Exactly solvable pieces for the mixed-spin (1, 3/2) Heisenberg model on a bond-depleted square lattice, J = (3/4, 1)

Spins 1 (A sites) and 3/2 (B sites) sit on an infinite square lattice with 1/4 of its bonds removed. Its 2D cell has eight sites (A1 to A4, B1 to B4), and A3(1,0) is A3 shifted by (1,0) cells. Each cell's twelve bonds form two symmetry classes:
class 1, J₁ = 3/4: A1–B1, A1–B4, A2–B2, A2–B3, A3–B2, A3–B3, A4–B1, A4–B4 (making squares)
class 2, J₂ = 1: A1–A2, A1–A3(1,0), A2–A4(0,1), A3–A4(−1,1) (making squares)
H = Σ J Sᵢ·Sⱼ counts each bond once, with ħ = 1. Bound the ground-state energy per site, e.

Decimal bounds are rounded outwards (lower ones down, upper ones up). Gaps and percentages come from the printed numbers.

Let cₖ be the mean of ⟨S·S⟩ over class k. The classes have 1 and 1/2 bonds per site, so e = (3/4)c₁ + (1/2)c₂. An operator inequality on a small piece, averaged over its symmetry copies, constrains c₁ and c₂ in any state. Minimizing e under such constraints gives a lower bound. A piece's sites are numbered as listed, and a sum of spins shares its letter with its quantum number.

Single bonds allow −5/2 ≤ c₁ ≤ 3/2 for spins 1 and 3/2 and −2 ≤ c₂ ≤ 1 for spins 1 and 1, so e ≥ −23/8, with the optimum c = (−5/2, −2).

Stars.
(a) On the three-arm star {A1, A2, B1, B4}, K = S₂+S₃+S₄ and T = S₁+K give S₁·K = (1/2)T(T+1) − (1/2)K(K+1) − 1, with minimum −5 at (K, T) = (4, 3) (next −4 at (3, 2), then −3 at (2, 1)). Its bonds 1–3, 1–4 (class 1) and 1–2 (class 2) give 2c₁ + c₂ ≥ −5, which the last optimum's −7 violates.
(b) On the four-arm star {A1, A2, A3(1,0), B1, B4}, K = S₂+S₃+S₄+S₅ and T = S₁+K give S₁·K = (1/2)T(T+1) − (1/2)K(K+1) − 1, with minimum −6 at (K, T) = (5, 4) (next −5 at (4, 3), then −4 at (3, 2)). Its bonds 1–4, 1–5 (class 1) and 1–2, 1–3 (class 2) give 2c₁ + 2c₂ ≥ −6, which the last optimum's −9 violates.
By (a) and (b), e = (1/4)(2c₁ + c₂) + (1/8)(2c₁ + 2c₂) ≥ −5/4 − 3/4 = −2, now at c = (−2, −1).

Complete multipartite pieces.
(c) On the square {A1, A4, B1, B4} (opposite corners first), K = S₁+S₂, L = S₃+S₄ and T = K+L give K·L = (1/2)T(T+1) − (1/2)L(L+1) − (1/2)K(K+1), with minimum −8 at (K, L, T) = (2, 3, 1) (next −6 at (2, 2, 0) and (2, 3, 2)). Its four bonds of class 1 give 4c₁ ≥ −8, which the last optimum's −8 just meets.
They gain nothing, as c = (−2, −1) still satisfies both inequalities kept for these pieces. The other is 4c₂ ≥ −6, from equal weights on the square {A1, A4(0,1), A2, A3(1,0)} (opposite corners first).

Trial states give upper bounds.
Put A2, A3, B1 and B4 down and A1, A4, B2 and B3 up in every cell. Then 8 of 8 and 4 of 4 bonds are antiparallel, so c = (−3/2, −1) and e ≤ −13/8 = −1.625.
On each antiparallel bond, with i up and j down, now apply exp(−2iθ SˣᵢSʸⱼ), and write s = sin θ, u = cos θ. These gates commute, and a partner of spin S shortens a site's mean spin by u^(2S). Summing 2S over a site's partners gives m = 10 (A1, A2, A3, A4) and 4 (B1, B2, B3, B4). With g = uᵐ⁻¹, a gated bond's ⟨S·S⟩ is multiplied by gᵢgⱼ + s(gᵢ + gⱼ):
  c₁ = −(3/2)u¹² − (3/2)su³ − (3/2)su⁹
  c₂ = −u¹⁸ − 2su⁹
At s = 0.13, c ≈ (−1.7249, −1.0986) and e ≤ −1.8429.
Or isolate the squares {A1, A4, B1, B4} and {A2, A3, B2, B3}, repeated in every cell. Rotation-averaged ground states make all other bonds vanish. On {A1, A4, B1, B4}, K = S₁+S₂, L = S₃+S₄ and T = K+L give (3/4)K·L = (3/8)T(T+1) − (3/8)L(L+1) − (3/8)K(K+1), with minimum −6 at (K, L, T) = (2, 3, 1). So e ≤ (−2 × 6)/8 = −3/2 = −1.5.

Each row keeps the pieces above it, except in the last column. Gaps run from the exact fractions above to the −1.8429 of the gated state, relative to its magnitude.
pieces added | inequalities kept for these pieces (the strongest for each left side) | e ≥ | gap | e ≥ from these and single bonds
single bonds | 4 | −2.8750 | 56% | −2.8750
stars | 5 | −2.0000 | 8.5% | −2.0000
complete multipartite pieces | 2 | −2.0000 | 8.5% | −2.2500
The last column also rests on:
  for complete multipartite pieces, e = (3/16)(4c₁) + (1/8)(4c₂) ≥ −3/2 − 3/4 = −9/4
Of the inequalities kept in all rows together, three aren't printed above, as no bound in the table needs them.

So −2.0000 ≤ e ≤ −1.8429. The gated state leaves slack 0.4516 in (a) and 0.3530 in (b). Multiplied by 1/4 and 1/8, that is 72% and 28% of the gap of 0.1571. With e ≤ −1.8429, single bonds and the lettered inequalities force −2.000 ≤ c₁ ≤ −1.371; −1.629 ≤ c₂ ≤ −0.685.

Varying J₁ alone also uses:
  2c₂ ≥ −3, from equal weights on the two-arm star {A1, A2, A3(1,0)}
The bound is then a broken line:
J₁ | optimal c | e ≥
0 to 1/2 | (−3/2, −3/2) | −3/4 − (3/2)J₁
1/2 to 2 | (−2, −1) | −1/2 − 2J₁